Rydberg blockade on a 26-site patch of the kagome lattice, at detuning Δ = 0

26 atoms sit on a triangular grid of spacing 1 (dots are empty):
   .   1   .   2   .
 .   3   4   5   6   .
   .   .   7   .   .
 .   8   9  10  11   .
   .  12   .  13   .
14  15  16  17  18  19
  20   .  21   .  22
23  24   .   .  25  26
A radius of 2.3 blockades 109 pairs. No such pair may be doubly excited. In units of half the Rabi frequency, H = −Σ σˣᵢ − Δk on the allowed configurations, where k counts excited atoms and Δ = 0. Bound the lowest energy E₀.

Bounds, including those on Hψ/ψ, ⟨k⟩ and the cliques' levels, are rounded outwards (lower ones down, upper ones up). Widths come from the printed bounds.

Keeping the blockade only inside the cliques {1,2}, {3,4,8,9}, {5,6,7,10,11}, {12,13,16,17,21}, {14,15,20,23,24}, {18,19,22,25,26} enlarges the space, which can only lower the energy. Each clique is then a superatom whose drive grows as √size, with lowest level −√5 > −2.237, −√4 = −2 and −√2 > −1.415, so E₀ ≥ −4×2.237 − 2 − 1.415 = −12.363.

Off-diagonal elements are ≤ 0, so E₀ ≥ min Hψ/ψ for any ψ > 0 (Barta). The N(k) configurations with k excitations leave at most F(k) atoms free to be excited. Take ψ = 0.48ᵏ. Then Hψ/ψ (last column) is lowest for an excited set that leaves the most free:
k | N | such a set | its free atoms | F | −k/0.48 − 0.48F ≥
0 | 1 | {} | {1…26} | 26 | −12.48
1 | 26 | {23} | {1…13,16,17,18,19,21,22,25,26} | 21 | −12.17
2 | 216 | {1,6} | {8,9,12…26} | 17 | −12.33
3 | 697 | {1,6,23} | {8,9,12,13,16,17,18,19,21,22,25,26} | 12 | −12.01
4 | 820 | {1,6,8,23} | {13,17,18,19,21,22,25,26} | 8 | −12.18
5 | 333 | {1,6,8,13,25} | {20,23,24} | 3 | −11.86
6 | 32 | {1,6,8,13,20,25} | {} | 0 | −12.5
So this ψ gives E₀ ≥ −12.50. From above, ψ = 0.4ᵏ weights the rows by N×0.16ᵏ ≈ 1, 4.16, 5.53, 2.85, 0.537, 0.0349, 0.000537. The unrounded weights give ⟨k⟩ ≥ 1.849, so E₀ ≤ −(2/0.4)⟨k⟩ ≤ −9.24.

Now let ψ be any function of k. Barta gives E₀ ≥ −12.15 if every ratio r(k) = ψ(k+1)/ψ(k) has F(k)r(k) ≤ 12.15 − k/r(k−1). Rounding each down:
  r(0) = 12.15/26 → 0.467
  r(1) = (12.15 − 1/0.467)/21 → 0.476
  r(2) = (12.15 − 2/0.476)/17 → 0.467
  r(3) = (12.15 − 3/0.467)/12 → 0.477
  r(4) = (12.15 − 4/0.477)/8 → 0.47
  r(5) = (12.15 − 5/0.47)/3 → 0.503
and finally 12.15 − 6/0.503 ≈ 0.22 ≥ 0. This is a tridiagonal eigenproblem with squared off-diagonals (k+1)F(k) = 26, 42, 51, 48, 40, 18. Rayleigh's upper bound replaces F(k) by its mean (k+1)N(k+1)/N(k), giving 26, 2²×216/26 ≈ 33.2, 3²×697/216 ≈ 29.0, 4²×820/697 ≈ 18.8, 5²×333/820 ≈ 10.2, 6²×32/333 ≈ 3.46.

Or each excited atom brings its own factor:
atoms | neighbours | factor | true occupation ≈
23, 26 | 23: {14,15,20,24} | 0.48 | 0.18
1, 2 | 1: {2,3,4,5,7} | 0.61 | 0.15
3, 6 | 3: {1,4,5,7,8,9} | 0.61 | 0.15
24, 25 | 24: {14,15,16,20,21,23} | 0.48 | 0.10
14, 19 | 14: {8,12,15,16,20,23,24} | 0.48 | 0.06
20, 22 | 20: {12,14,15,16,21,23,24} | 0.48 | 0.07
4, 5 | 4: {1,2,3,5…10} | 0.31 | 0.03
8, 11 | 8: {3,4,7,9,10,12,14,15,16} | 0.56 | 0.10
15, 18 | 15: {8,9,12,14,16,17,20,21,23,24} | 0.26 | 0.03
21 | 21: {12,13,15,16,17,18,20,22,24,25} | 0.56 | 0.07
12, 13 | 12: {7,8,9,10,13…17,20,21} | 0.4 | 0.06
7 | 7: {1…6,8…13} | 0.25 | 0.01
9, 10 | 9: {3,4,5,7,8,10,11,12,13,15,16,17} | 0.4 | 0.04
16, 17 | 16: {8,9,10,12,13,14,15,17,18,20,21,24} | 0.4 | 0.04
Of the 2125 configurations, none is worse than the first of these three:
  none excited, all free: −4×0.61 − 2×0.31 − 0.25 − 3×0.56 − 6×0.4 − 8×0.48 − 2×0.26 ≥ −11.750
  {1,6,9,21,23,26} excited, none free: −2/0.61 − 1/0.4 − 1/0.56 − 2/0.48 ≥ −11.732
  {1,6,9,19,21,23} excited, none free: −2/0.61 − 1/0.4 − 2/0.48 − 1/0.56 ≥ −11.732
So E₀ ≥ −11.750, against −12.50 with one factor.

Barta's and Rayleigh's bounds, each optimized separately, with parameters counted after symmetry and widths relative to the 9.5705 that driving provably gains:
  ψ(k), from the two tridiagonal eigenvalues (6 parameters): [−12.1423, −9.2862], 30%
  a factor per excited atom (14 parameters, 0.1 s): [−11.7340, −9.5147], 23%
  × a function of k (19 parameters, 0.2 s): [−10.8118, −9.5295], 13%
  × a factor per free atom (32 parameters, 0.4 s): [−9.7812, −9.5680], 2.2%
  × pair factors at distance 2 in the blockade graph (93 parameters, 2 s): [−9.6586, −9.5694], 0.93%
  eigenvector (all 2125 configurations): [−9.5706, −9.5705]

Elsewhere ψ(k) gives [−5.25, −4.65] at Δ = −4, [−19.21, −14.72] at Δ = 2 and [−120.91, −120.17] at Δ = 20. For large Δ the ends approach −6Δ − 18/Δ and −6Δ − 3.46/Δ.